Consistent marginals for the spin-1 XXZ chain with a field along z and biquadratic exchange

Each site n ∈ ℤ has a spin Sₙ of length 1 (ħ = 1), and

H = Σₙ [SˣₙSˣₙ₊₁ + SʸₙSʸₙ₊₁ + 2 SᶻₙSᶻₙ₊₁ − Sᶻₙ + 0.5 (Sₙ·Sₙ₊₁)²].

Bound the ground-state energy per site, e, by requiring a cluster's density matrix to look translation invariant.

Gaps and percentages come from the printed, rounded numbers, unless stated otherwise.

On S₁…S₄, sharing each term equally among its copies gives

K = (1/3) (Sˣ₁Sˣ₂ + Sʸ₁Sʸ₂ + Sˣ₂Sˣ₃ + Sʸ₂Sʸ₃ + Sˣ₃Sˣ₄ + Sʸ₃Sʸ₄) + (2/3) (Sᶻ₁Sᶻ₂ + Sᶻ₂Sᶻ₃ + Sᶻ₃Sᶻ₄) − (1/4) (Sᶻ₁ + Sᶻ₂ + Sᶻ₃ + Sᶻ₄) + (1/6) [(S₁·S₂)² + (S₂·S₃)² + (S₃·S₄)²],

whose translates add up to H. The lowest sectors of K begin at −1.13804 for total Sᶻ = 0 (19 states), −1.101 for 1 (16) and −0.621 for 2 (10). So e ≥ −1.1381 (bounds are verified and rounded outwards). Averaged over translations, the true state has the same reduced density matrix (marginal) on S₁S₂S₃ and S₂S₃S₄, and minimizing ⟨K⟩ under that condition raises the bound to −1.1099. To see what matters, each row below requires one more operator to have the same mean on all its copies in the cluster. Each was picked for its gain and simplicity, from up to 13 tried at that step.

operator | copies' means in the previous optimal density matrix | e ≥ | part of the full gain so far | lost if only this row is dropped (from unrounded values)
SᶻₙSᶻₙ₊₁ | −0.97, −0.87, −0.97 | −1.1257 | 44% | 85%
Sᶻₙ(Sᶻₙ₊₁)² | 0.11, 0.002, −0.11 | −1.11251 | 91% | 5%
(Sᶻₙ)²Sᶻₙ₊₁ | −0.010, 0.008, 0.014 | −1.1110 | 96% | 5%
Sᶻₙ | 0.001, 0.003, 0.003, 0.001 | −1.1107 | 97% | 1%
(Sᶻₙ)² | 0.981, 0.977, 0.977, 0.981 | −1.1105 | 98% | 0.9%

The multipliers of these conditions add terms that cancel between translates. Rounded, they give the certificate

K′ = 0.33 (Sˣ₁Sˣ₂ + Sʸ₁Sʸ₂) + 0.34 (Sˣ₂Sˣ₃ + Sʸ₂Sʸ₃) + 0.33 (Sˣ₃Sˣ₄ + Sʸ₃Sʸ₄) + 0.37 Sᶻ₁Sᶻ₂ + 1.26 Sᶻ₂Sᶻ₃ + 0.37 Sᶻ₃Sᶻ₄ − 0.36 Sᶻ₁ − 0.14 Sᶻ₂ − 0.14 Sᶻ₃ − 0.36 Sᶻ₄ + 0.17 (S₁·S₂)² + 0.16 (S₂·S₃)² + 0.17 (S₃·S₄)² + 0.13 Sᶻ₁(Sᶻ₂)² + 0.12 Sᶻ₂(Sᶻ₃)² − 0.25 Sᶻ₃(Sᶻ₄)² − 0.25 (Sᶻ₁)²Sᶻ₂ + 0.12 (Sᶻ₂)²Sᶻ₃ + 0.13 (Sᶻ₃)²Sᶻ₄ + 0.06 (Sᶻ₁)² − 0.06 (Sᶻ₂)² − 0.06 (Sᶻ₃)² + 0.06 (Sᶻ₄)².

The lowest sectors of K′ begin at −1.11056 for total Sᶻ = 0, −1.11081 for 1 and −1.078 for 2. So e ≥ −1.1109. The last row's −1.1105 uses the multipliers before rounding, and the full −1.1099 uses all the conditions, in separate certificates.

Matrix-product states of bond dimension χ give e ≤ −1.056 (χ = 2) and −1.0834 (χ = 4 to 32). The best product state found has −1.0000, so the correlation energy is about 0.0834. The table's three lower bounds impose no condition, equal means for the terms of H, and equal marginals. The gap from the third to −1.0834 is given relative to the correlation energy.

cluster | states | no condition | terms of H | marginals | gap | time
S₁S₂ | 9 | −1.5 | −1.5 | −1.5 | 500% | 0.04 s
S₁S₂S₃ | 27 | −1.462 | −1.135 | −1.127 | 52% | 0.07 s
S₁…S₄ | 81 | −1.1381 | −1.113 | −1.1099 | 32% | 0.1 s
S₁…S₅ | 243 | −1.306 | −1.094 | −1.0881 | 5.6% | 0.4 s

Hence −1.0881 ≤ e ≤ −1.0834. The lower bound comes from the marginals on S₁…S₅, by a separate certificate that is not printed. On S₁…S₅, operators outside H close 56% of the gap left at −1.094.

uncertified mean (a selection) | optimum on 4 spins | on 5 | trial state
SˣₙSˣₙ₊₁ + SʸₙSʸₙ₊₁ | −0.192 | −0.215 | −0.205
SᶻₙSᶻₙ₊₁ | −0.938 | −0.941 | −0.947
Sᶻₙ | 0.000 | 0.000 | 0.000
(Sₙ·Sₙ₊₁)² | 1.915 | 2.017 | 2.032
(Sᶻₙ)² | 0.977 | 0.973 | 0.976

The optimum has entropy under 0.01 bits on S₁…S₄ but 1.13 on S₁S₂S₃, a drop that no translation-invariant state can have. On S₁…S₅ the drop is 0.22 bits.

With coefficient g on O = (Sₙ·Sₙ₊₁)², equal marginals within S₁…S₅ and freshly optimized trial states with χ ≤ 16 give:

g | e ≥ | e ≤ | product state | gap | ⟨O⟩ at the optimum | in the trial state
0.25 | −1.6157 | −1.6109 | −1.5000 | 4.3% | 2.191 | 2.183
0.5 | −1.0881 | −1.0834 | −1.0000 | 5.6% | 2.017 | 2.032
0.75 | −0.613 | −0.597 | −0.500 | 16% | 1.779 | 1.848
1 | −0.214 | −0.162 | 0.000 | 32% | 1.252 | 1.634
1.5 | 0.354 | 0.435 | 0.949 | 16% | 1.073 | 1.105